Ground-state phase diagram of the hard-core lattice gas on the honeycomb lattice

The infinite honeycomb lattice consists of the integer points (x, y) with x − y not divisible by 3, with metric R² = x² + xy + y². Each site has an occupation n = 0 or 1, and H = Σ V nᵢnⱼ − Σ μ nᵢ, counting each pair once, with couplings labelled by symmetry class. No two particles may form a pair of class 1, 2 or 3.

class | R² | example | pairs per site
1 | 1 | (1,0) to (0,1) | 3/2
2 | 3 | (2,0) to (0,1) | 3
3 | 4 | (−1,0) to (1,0) | 3/2
4 | 7 | (−2,0) to (0,1) | 3
5 | 9 | (−2,0) to (1,0) | 3

Bound the ground-state energy per site, E₀, for all real V₄, V₅ and μ.

With spatial averages θ = ⟨n⟩ and P = ⟨nᵢnⱼ⟩, the energy per site is E = −μθ + 3V₄P₄ + 3V₅P₅. An inequality that holds in every state of a small cluster can be averaged over all the cluster's symmetry images. That makes it a linear constraint on these moments in any configuration, periodic or not. Below, a, b, c, … are the values on a cluster's sites, in order, and brackets give the classes of their pairs.

On the 4-site cluster a (1,0), b (0,1), c (3,1), d (0,2) [ab, ad, bd excluded; ac, cd in class 4; bc in 5], the integer N = a+b−c+d has ⟨N⟩ = 2θ and ⟨N²⟩ = 4θ − 4P₄ − 2P₅, so N(N−1) ≥ 0 gives L₁ = θ − 2P₄ − P₅ ≥ 0.
On the 8-site cluster a (0,−1), b (1,−1), c (−1,0), d (1,0), e (2,0), f (−1,1), g (0,1), k (0,2) [ab, ac, ad, af, ag, bc, bd, be, bf, bg, cd, cf, cg, de, df, dg, dk, eg, ek, fg, fk, gk excluded; ae, bk, ck, ef in 4; ak, ce in 5], N = a+b+c+d+e+f+g+k has ⟨N⟩ = 8θ and ⟨N²⟩ = 8θ + 8P₄ + 4P₅, so (N−1)(N−2) ≥ 0 gives L₂ = 1 − 8θ + 4P₄ + 2P₅ ≥ 0.

These, with the obvious P₄ ≥ 0 and P₅ ≥ 0, enclose a polytope with 4 vertices. As E is linear, its least value at a vertex bounds E₀ from below.

vertex | k with Lₖ = 0 | θ | P₄ | P₅ | E
I | 1 | 0 | 0 | 0 | 0
II | 1, 2 | 1/6 | 0 | 1/6 | (3V₅ − μ)/6
III | 2 | 1/8 | 0 | 0 | −μ/8
IV | 1, 2 | 1/6 | 1/12 | 0 | (3V₄ − 2μ)/12

Periodic structures realize these:
I: the empty lattice.
II: particles only at (1,0), with periods (3,0), (0,3) (6-site √3×√3 cell).
III: particles only at (0,1), with periods (2,2), (−2,4) (8-site 2×2 cell).
IV: particles only where 4x − y ≡ 1, 8 mod 18 (12-site cell).

As all 4 are realized, the bound is always exact. A realized vertex is a ground state wherever no adjacent vertex (in brackets) is lower:
I: 3V₅ ≥ μ (II), μ ≤ 0 (III), 3V₄ ≥ 2μ (IV).
II: μ ≥ 3V₅ (I), μ ≥ 12V₅ (III), V₄ ≥ 2V₅ (IV).
III: μ ≥ 0 (I), 12V₅ ≥ μ (II), 6V₄ ≥ μ (IV).
IV: 2μ ≥ 3V₄ (I), 2V₅ ≥ V₄ (II), μ ≥ 6V₄ (III).

The last table starts from the box in which each moment has its own range, and admits the Lₖ by cluster size. It counts the region's vertices and those that a structure realizes. The searches whose results were kept took 0.02 s, with candidate clusters and inequalities already listed.

inequalities | vertices | realized | relative volume
none | 8 | 1 | 3460
up to 4 sites | 4 | 1 | 288
up to 8 sites | 4 | 4 | 1.00